Certified correlations of the spin-½ Heisenberg comb with off-diagonal exchange

Each cell n ∈ ℤ has spins aₙ and bₙ of length ½ (ħ = 1), and

H = Σₙ [aₙ·aₙ₊₁ + aₙ·bₙ + 0.5 (aᶻₙaˣₙ₊₁ + aˣₙaᶻₙ₊₁)].

Bound the mean of O = aₙ·aₙ₊₁, averaged over n, in every ground state, and then other correlations.

Bounds, including those on probabilities, are rounded outwards (lower ones down, upper ones up). Widths and probabilities come from the printed bounds.

The spectrum of O runs from −0.75 to 0.25. A matrix-product state of bond dimension χ = 48 has energy at most U = −0.8714 per cell. A ground state of H is a trial state for H + tΣₙO, so if that operator's energy is at least L(t), then t⟨O⟩ ≥ L(t) − U.

For t = 0.5, that operator is the sum of the translates of

K = 0.8 a₁·a₂ + 0.7 a₂·a₃ + 0.2 a₁·b₁ + 0.8 a₂·b₂ + 0.4 (aᶻ₁aˣ₂ + aˣ₁aᶻ₂) + 0.1 (aᶻ₂aˣ₃ + aˣ₂aᶻ₃).

The lowest of the 32 levels of K is −1.0731. So ⟨O⟩ ≥ (−1.074 + 0.8714)/0.5 ≥ −0.406.

For t = −0.5, take

K = 0.3 a₁·a₂ + 0.2 a₂·a₃ + 0.2 a₁·b₁ + 0.8 a₂·b₂ + 0.3 (aᶻ₁aˣ₂ + aˣ₁aᶻ₂) + 0.2 (aᶻ₂aˣ₃ + aˣ₂aᶻ₃).

The lowest of the 32 levels of K is −0.7976. So ⟨O⟩ ≤ (−0.798 + 0.8714)/(−0.5) ≤ −0.146.

Averaged over translations, any state's density matrix on the consecutive sites a₁, b₁, a₂, b₂, a₃, b₃, a₄ (written a₁…a₄) has equal marginals on its first and last five spins. Minimizing the energy over all such matrices, at round values of t picked with hindsight from the optimization below, gives:

t | L(t) | ⟨O⟩
−0.5 | −0.792 | ≤ −0.158
−0.2 | −0.8380 | ≤ −0.167
−0.1 | −0.8588 | ≤ −0.126
0.2 | −0.9356 | ≥ −0.321
0.5 | −1.031 | ≥ −0.320
1 | −1.216 | ≥ −0.345

With t optimized for each side, and shown rounded, the interval closes as follows. Each row rests on separate certificates, which are not printed. Widths are fractions of the operator's spectral range.

best cluster tried of each length, by L(0) | L(0) | best t (lower, upper) | ⟨O⟩ | width | time
a₁b₁a₂ | −1.008 | 2.2, −0.695236 | −0.726 to −0.112 | 61% | 0.01 s
a₁…b₂ | −1.008 | 2.2, −0.6953 | −0.726 to −0.112 | 61% | 0.02 s
a₁…a₃ | −0.900 | 0.618, −0.433 | −0.382 to −0.150 | 23% | 0.03 s
b₁…a₄ | −0.896 | 0.568, −0.427 | −0.345 to −0.150 | 20% | 0.07 s
a₁…a₄ | −0.883 | 0.33, −0.285 | −0.314 to −0.172 | 14% | 0.5 s

Without any U, a₁…a₄ allows −0.501 to 0.25; with U = −0.62499 (χ = 1), −0.489 to 0.111; with U = −0.835 (χ = 2), −0.380 to −0.089; with U = −0.8689 (χ = 4), −0.321 to −0.163.

The same method bounds other means. The last two columns, from the density matrix that gives L(0) and from the trial state, are uncertified.

operator | spectral range | proved on a₁…a₄ | width | at L(0) | trial state
aₙ·aₙ₊₁ | 1 | −0.314 to −0.172 | 14% | −0.245 | −0.221
aₙ·bₙ | 1 | −0.673 to −0.524 | 15% | −0.606 | −0.626
aᶻₙaˣₙ₊₁ + aˣₙaᶻₙ₊₁ | 1 | −0.113 to −0.010 | 10% | −0.061 | −0.049
aˣₙbˣₙ | 0.5 | −0.231 to −0.170 | 12% | −0.205 | −0.211
aᶻₙbᶻₙ | 0.5 | −0.231 to −0.170 | 12% | −0.205 | −0.211
aʸₙbʸₙ | 0.5 | −0.226 to −0.157 | 14% | −0.196 | −0.204
bˣₙaˣₙ₊₁ | 0.5 | 0.024 to 0.111 | 17% | 0.066 | 0.059
bᶻₙaᶻₙ₊₁ | 0.5 | 0.024 to 0.111 | 17% | 0.066 | 0.059
bʸₙaʸₙ₊₁ | 0.5 | 0.014 to 0.098 | 17% | 0.055 | 0.051

These averages over n have consequences. The spins aₙ and bₙ are entangled for at least some n, as −0.524 < −0.25, the limit for separable states, and form a singlet with mean probability 77.4 to 92.3%.